⁷²Kr in Elliott's model with Majorana exchange, spin–orbit coupling and pairing: Casimir bounds

⁷²Kr is modelled as 16 protons and 16 neutrons in the pf shell, a finite basis of ten oscillator orbitals, outside ⁴⁰Ca. In MeV,
H = −0.01 Q·Q − 0.5 M − 2 Σl·s − 0.2 P,
where Q = Σ √(16π/5) r²Y₂ is Elliott's quadrupole operator within the shell (oscillator length 1), M sums the exchange of positions over all pairs, Σl·s is the spin–orbit coupling, and P is isovector pairing, which has the eigenvalue 10 on one fully coherent L = S = 0 pair. Bound the ground-state energy E.

Bounds are rounded outwards (lower ones down, upper ones up). Gaps come from the printed numbers.

E is at least the sum of the terms' separate minima, which group theory bounds. Q·Q = 4C − 3L(L + 1) ≤ 4C, with the SU(3) Casimir C = λ² + μ² + λμ + 3λ + 3μ. The orbital symmetry is a Young diagram of 32 boxes, with at most four columns (for the four spin–isospin states). Its greatest C comes from giving its rows to orbitals (n_z, n_x, n_y) in an extreme order, with λ = Σ(n_z − n_x) and μ = Σ(n_x − n_y). For [4 4 4 4 4 4 4 4],
4·(3,0,0) + 4·(2,1,0) + 4·(2,0,1) + 4·(1,2,0) + 4·(1,1,1) + 4·(1,0,2) + 4·(0,3,0) + 4·(0,2,1) = (40, 36, 20), so (λ, μ) = (4, 16) and C = 396.
M is fixed by the diagram, as pairs in a row minus pairs in a column: 48 − 112 = −64.
The best eight of the 15 diagrams are:
diagram | quanta | (λ, μ) | C | M | −0.04 C − 0.5 M
[4 4 4 4 4 4 4 4] | (40, 36, 20) | (4, 16) | 396 | −64 | 16.16
[4 4 4 4 4 4 4 3 1] | 4·(3,0,0) + 4·(2,1,0) + 4·(1,2,0) + 4·(2,0,1) + 4·(0,3,0) + 4·(1,1,1) + 4·(0,2,1) + 3·(1,0,2) + (0,1,2) = (39, 37, 20) | (2, 17) | 384 | −68 | 18.64
[4 4 4 4 4 4 4 2 2] | 4·(3,0,0) + 4·(2,1,0) + 4·(1,2,0) + 4·(2,0,1) + 4·(0,3,0) + 4·(1,1,1) + 4·(0,2,1) + 2·(1,0,2) + 2·(0,1,2) = (38, 38, 20) | (0, 18) | 378 | −70 | 19.88
[4 4 4 4 4 4 3 3 2] | 4·(3,0,0) + 4·(2,1,0) + 4·(2,0,1) + 4·(1,2,0) + 4·(1,1,1) + 4·(0,3,0) + 3·(1,0,2) + 3·(0,2,1) + 2·(0,1,2) = (39, 36, 21) | (3, 15) | 333 | −72 | 22.68
[4 4 4 4 4 4 4 2 1 1] | 4·(3,0,0) + 4·(2,1,0) + 4·(1,2,0) + 4·(2,0,1) + 4·(0,3,0) + 4·(1,1,1) + 4·(0,2,1) + 2·(1,0,2) + (0,1,2) + (0,0,3) = (38, 37, 21) | (1, 16) | 324 | −72 | 23.04
[4 4 4 4 4 4 3 3 1 1] | 4·(3,0,0) + 4·(2,1,0) + 4·(2,0,1) + 4·(1,2,0) + 4·(1,1,1) + 4·(0,3,0) + 3·(1,0,2) + 3·(0,2,1) + (0,1,2) + (0,0,3) = (39, 35, 22) | (4, 13) | 288 | −74 | 25.48
[4 4 4 4 4 4 3 2 2 1] | 4·(3,0,0) + 4·(2,1,0) + 4·(1,2,0) + 4·(2,0,1) + 4·(0,3,0) + 4·(1,1,1) + 3·(0,2,1) + 2·(1,0,2) + 2·(0,1,2) + (0,0,3) = (38, 36, 22) | (2, 14) | 276 | −76 | 26.96
[4 4 4 4 4 3 3 3 3] | 4·(3,0,0) + 4·(2,1,0) + 4·(1,2,0) + 4·(2,0,1) + 4·(0,3,0) + 3·(1,1,1) + 3·(0,2,1) + 3·(1,0,2) + 3·(0,1,2) = (38, 36, 22) | (2, 14) | 276 | −76 | 26.96

Next, l·s is 3/2 in f7/2, 1/2 in p3/2, −1 in p1/2 and −2 in f5/2. Filling in that order with protons and with neutrons, Σl·s ≤ 2·[8·(3/2) + 4·(1/2) + 2·(−1) + 2·(−2)] = 16. The SO(5) quasi-spin Casimir gives P = (32 − v)(14 − v)/8 + [t(t + 1) − T(T + 1)]/2, when v nucleons of isospin t are unpaired. For T ≥ 0, its greatest values are 56 at (v, t, T) = (0, 0, 0), 53 at (0, 0, 2), 46 at (0, 0, 4), 46 at (2, 1, 0) and 45 at (2, 1, 1). Together, E ≥ 16.16 − 2·16 − 0.2·56 = −27.04 MeV.

The density-matrix conditions DQG (⟨O†O⟩ ≥ 0 for O quadratic in the nucleon operators) and T1, T2 (⟨O†O + OO†⟩ ≥ 0 for cubic O) treat the terms together. The caps Q·Q ≤ 1584, M ≤ −64, Σl·s ≤ 16 and P ≤ 56 can be added to them. Gaps to the best upper bound are shares of the quadrupole energy's cap, 15.84 MeV, and the relaxations' means are uncertified.
method | bound | gap | ⟨Q·Q⟩ | ⟨M⟩ | ⟨Σl·s⟩ | ⟨P⟩ | time
separate minima | ≥ −27.04 | 147% | – | – | – | – | –
DQG | ≥ −8.95 | 33% | 951.33 | −69.85 | 13.05 | 41.28 | 0.2 s
DQG, caps | ≥ −8.95 | 33% | 951.33 | −69.85 | 13.05 | 41.28 | 0.2 s
DQG, T1, T2 | ≥ −6.99 | 21% | 709.13 | −70.72 | 14.09 | 35.33 | 30 s
DQG, T1, T2, caps | ≥ −6.99 | 21% | 709.13 | −70.72 | 14.09 | 35.33 | 31 s
Hartree–Fock | ≤ −3.70 | – | 472.95 | −73.45 | 15.45 | 24.00 | 0.5 s

With T1 and T2, the caps add nothing to these digits. In the best trial state, the terms fall short of their caps by 0.01·(1584 − 472.95) ≈ 11.11 MeV (Q·Q), 0.5·(−64 − (−73.45)) ≈ 4.73 MeV (M), 2·(16 − 15.45) ≈ 1.10 MeV (Σl·s) and 0.2·(56 − 24.00) ≈ 6.40 MeV (P). In all, −6.99 ≤ E ≤ −3.70 MeV, with the lower bound from the row for DQG, T1 and T2, whose own certificate isn't printed.